A pentagon in the magnetic field B = 1.5

The vertices are (0, 0), (6, 1), (4, 4), (1, 3) and (0, 2). Bound the lowest eigenvalue λ₁ of the continuum (−i∇ − A)², with curl A = B and hard walls.

Bounds, including that on |A|, are rounded outwards (lower ones down, upper ones up). Percentages come from the printed bounds.

The flux is 1.5×15/2π = 3.58 quanta. Take A = B(0.1x − 0.7y + 1.1, 0.3x − 0.1y − 0.8).

corner | A/B | squared
(0, 0) | (1.1, −0.8) | 1.85
(6, 1) | (1, 0.9) | 1.81
(4, 4) | (−1.3, 0) | 1.69
(1, 3) | (−0.9, −0.8) | 1.45
(0, 2) | (−0.3, −1) | 1.09

So |A| ≤ 1.37B, and by the triangle inequality no √λₙ moves faster than 1.37 per unit of B. If the bound so carried for level n exceeds Ritz value n − 1, Lehmann–Goerisch restores tight lower bounds below n. Each step thus spends at least one level. At B = 0, where Lehmann–Goerisch starts the chain from Liu's bound on a higher level, 1.5175 ≤ λ₁ ≤ 1.5177. Each row carries one bound to the next field, checks it against the Ritz value below it, and encloses λ₁ there.

at the old B | new B | carried bound | Ritz | λ₁
λ₂₃ ≥ 23.91 | 0.04 | (√23.91 − 0.0548)² ≥ 23.37 | λ₂₂ ≤ 22.92 | 1.517 to 1.518
λ₂₁ ≥ 22.33 | 0.16 | (√22.33 − 0.1644)² ≥ 20.80 | λ₂₀ ≤ 20.31 | 1.522 to 1.523
λ₁₉ ≥ 19.80 | 0.19 | (√19.80 − 0.0411)² ≥ 19.43 | λ₁₈ ≤ 19.17 | 1.525 to 1.526
λ₁₇ ≥ 18.73 | 0.3 | (√18.73 − 0.1507)² ≥ 17.44 | λ₁₆ ≤ 17.22 | 1.536 to 1.537
λ₁₆ ≥ 17.05 | 0.35 | (√17.05 − 0.0685)² ≥ 16.48 | λ₁₅ ≤ 16.36 | 1.543 to 1.544
λ₁₅ ≥ 16.22 | 0.39 | (√16.22 − 0.0548)² ≥ 15.78 | λ₁₄ ≤ 15.55 | 1.549 to 1.550
λ₁₄ ≥ 15.46 | 0.49 | (√15.46 − 0.137)² ≥ 14.40 | λ₁₃ ≤ 14.27 | 1.567 to 1.568
λ₁₃ ≥ 14.17 | 0.56 | (√14.17 − 0.0959)² ≥ 13.45 | λ₁₂ ≤ 13.34 | 1.582 to 1.583
λ₁₂ ≥ 13.27 | 0.64 | (√13.27 − 0.1096)² ≥ 12.48 | λ₁₁ ≤ 12.42 | 1.602 to 1.603
λ₁₁ ≥ 12.30 | 0.77 | (√12.30 − 0.1781)² ≥ 11.08 | λ₁₀ ≤ 10.99 | 1.639 to 1.640
λ₁₀ ≥ 10.95 | 0.81 | (√10.95 − 0.0548)² ≥ 10.59 | λ₉ ≤ 10.48 | 1.652 to 1.653
λ₉ ≥ 10.45 | 0.86 | (√10.45 − 0.0685)² ≥ 10.01 | λ₈ ≤ 9.902 | 1.669 to 1.670
λ₈ ≥ 9.875 | 1.07 | (√9.875 − 0.2877)² ≥ 8.149 | λ₇ ≤ 8.080 | 1.750 to 1.751
λ₇ ≥ 8.059 | 1.15 | (√8.059 − 0.1096)² ≥ 7.448 | λ₆ ≤ 7.406 | 1.785 to 1.786
λ₆ ≥ 7.377 | 1.32 | (√7.377 − 0.2329)² ≥ 6.166 | λ₅ ≤ 6.102 | 1.867 to 1.868
λ₅ ≥ 6.095 | 1.41 | (√6.095 − 0.1233)² ≥ 5.501 | λ₄ ≤ 5.476 | 1.914 to 1.915
λ₄ ≥ 5.454 | 1.5 | (√5.454 − 0.1233)² ≥ 4.893 | λ₃ ≤ 3.926 | 1.96444 to 1.96447

After 17 steps with 601 quintic functions (3.4 s), 1.96444 ≤ λ₁ ≤ 1.96447, a width of 0.0067% of the magnetic shift, which is about 1.96447 − 1.5175 = 0.44697. Also 2.738 ≤ λ₂ ≤ 2.739 and 3.924 ≤ λ₃ ≤ 3.926. The Landau bound λ₁ ≥ B reaches 76% of λ₁, and the diamagnetic bound, which is the field-free 1.5175, reaches 77%. Uncertified, the field-free state has the position covariance C ≈ [0.762, 0.107; 0.107, 0.319], so its shift B² det C/tr C ≈ 0.482 in the best linear gauge is 1.08 times the true one.